The second gap of the optical superlattice −5 cos 2x − 6 cos 4x + 4 cos 8x

An atom on the infinite line has H = −d²/dx² + V with V = −5 cos 2x − 6 cos 4x + 4 cos 8x, of period π, in recoil units. Bound the gap between bands 2 and 3.

Bounds are rounded outwards (lower ones down, upper ones up). Percentages, and bounds on the gap for this V, come from the printed numbers.

V is even, so by Floquet theory gap n lies between the levels aₙ and bₙ that grow out of cos nx and sin nx. Here they are a₂ and b₂, of period π. Subdividing the period proves V ≥ v = −9.35, against −15 from the amplitudes alone.

a₂ is the second level among 1, cos 2x, cos 4x, …, where
V × 1 = −5 cos 2x − 6 cos 4x + 4 cos 8x
V cos 2x = −2.5 − 3 cos 2x − 2.5 cos 4x − cos 6x + 2 cos 10x
V cos 4x = −3 − 2.5 cos 2x + 2 cos 4x − 2.5 cos 6x − 3 cos 8x + 2 cos 12x
Twice the mean of f(H − E)g, for f and g up to cos 4x, is the matrix

  [−2E, −5, −6]
  [−5, 1 − E, −2.5]
  [−6, −2.5, 18 − E]

At E = 4.03 its pivots in Gaussian elimination (exact in sign) are −8.06, 0.0717 and −2.38. As two are negative, min–max gives a₂ < 4.03. On the omitted waves H − E ≥ q² + v − E, where q ≥ 6 is the wave number. So the Schur complement is at least the matrix minus Σ uuᵀ/(q² + v − E), with u each wave's column of couplings. For the lower bound take E = 3.92:

omitted | u | denominator
cos 6x | (0, −1, −2.5) | 36 − 9.35 − 3.92 = 22.73
cos 8x | (4, 0, −3) | 64 − 9.35 − 3.92 = 50.73
cos 10x | (0, 2, 0) | 100 − 9.35 − 3.92 = 86.73
cos 12x | (0, 0, 2) | 144 − 9.35 − 3.92 = 130.73

The entries that change are
(1, 1): −7.84 − 16/50.73 ≈ −8.15540
(1, 3): −6 + 12/50.73 ≈ −5.76345
(2, 2): −2.92 − 1/22.73 − 4/86.73 ≈ −3.01011
(2, 3): −2.5 − 2.5/22.73 ≈ −2.60999
(3, 3): 14.08 − 6.25/22.73 − 9/50.73 − 4/130.73 ≈ 13.59703

The pivots become −8.16, 0.0553 and 2.26. As only one is negative, a₂ ≥ 3.92.

b₂ is the lowest level among sin 2x, sin 4x, sin 6x, …, where
V sin 2x = 3 sin 2x − 2.5 sin 4x − 5 sin 6x + 2 sin 10x
V sin 4x = −2.5 sin 2x − 2 sin 4x − 2.5 sin 6x − 3 sin 8x + 2 sin 12x
V sin 6x = −5 sin 2x − 2.5 sin 4x − 2.5 sin 8x − 3 sin 10x + 2 sin 14x
Up to sin 6x the matrix is

  [7 − E, −2.5, −5]
  [−2.5, 14 − E, −2.5]
  [−5, −2.5, 36 − E]

At E = 5.21 its pivots are 1.79, 5.30 and −0.150. As one is negative, b₂ < 5.21. For the lower bound take E = 5.14:

omitted | u | denominator
sin 8x | (0, −3, −2.5) | 64 − 9.35 − 5.14 = 49.51
sin 10x | (2, 0, −3) | 100 − 9.35 − 5.14 = 85.51
sin 12x | (0, 2, 0) | 144 − 9.35 − 5.14 = 129.51
sin 14x | (0, 0, 2) | 196 − 9.35 − 5.14 = 181.51

The entries that change are
(1, 1): 1.86 − 4/85.51 ≈ 1.813222
(1, 3): −5 + 6/85.51 ≈ −4.929833
(2, 2): 8.86 − 9/49.51 − 4/129.51 ≈ 8.647333
(2, 3): −2.5 − 7.5/49.51 ≈ −2.651485
(3, 3): 30.86 − 6.25/49.51 − 9/85.51 − 4/181.51 ≈ 30.606475

The pivots become 1.81, 5.20 and 0.0363. As none is negative, b₂ ≥ 5.14.

So 1.11 ≤ b₂ − a₂ ≤ 1.29. With other numbers of waves in each sector:

waves | a₂ | b₂ | uncertainty/gap | time
2 | [3.82, 4.08] | [4.7, 6.2] | 146% | 3 ms
3 | [3.92, 4.03] | [5.141, 5.206] | 14% | 2 ms
4 | [3.928, 4.012] | [5.149, 5.172] | 8.8% | 2 ms
5 | [3.939, 3.964] | [5.1513, 5.1551] | 2.4% | 3 ms
6 | [3.94215, 3.94235] | [5.15149, 5.15242] | 0.093% | 3 ms
7 | [3.942170, 3.942225] | [5.151533, 5.151553] | 0.0062% | 2 ms
8 | [3.942171, 3.942187] | [5.1515340, 5.1515356] | 0.0015% | 3 ms
9 | [3.9421724, 3.9421750] | [5.15153404, 5.15153427] | 0.00023% | 3 ms

The gap therefore lies in [1.20935904, 1.20936187]. Against b₂ ≈ 5.15153, the upper bound from three waves, 5.20533, is 0.05380 too high and the lower one, 5.14114, is 0.01039 too low. Using the smallest denominator throughout would leave it 0.03240 too low. Aronszajn's projection of V − v on the same waves leaves it 0.00748 too low.

Perturbatively, a₂ − b₂ is about twice the amplitude for scattering from wave number −2 to 2. Keeping only forward steps:
−2 → 0 → 2: (−2.5)×(−2.5)/4 ≈ 1.56
−2 → 2: −3
Twice their sum is about −2.88, which is 2.38 times the true value.

Changing one amplitude:

amplitude of cos 8x | a₂ − b₂
−4 | [−2.81, −2.80]
0 | [−2.05, −2.04]
2 | [−1.64, −1.63]
4 | [−1.21, −1.20]
8 | [−0.356, −0.355]
12 | [0.480, 0.481]

The change of sign proves that gap 2 closes for some amplitude between 8 and 12.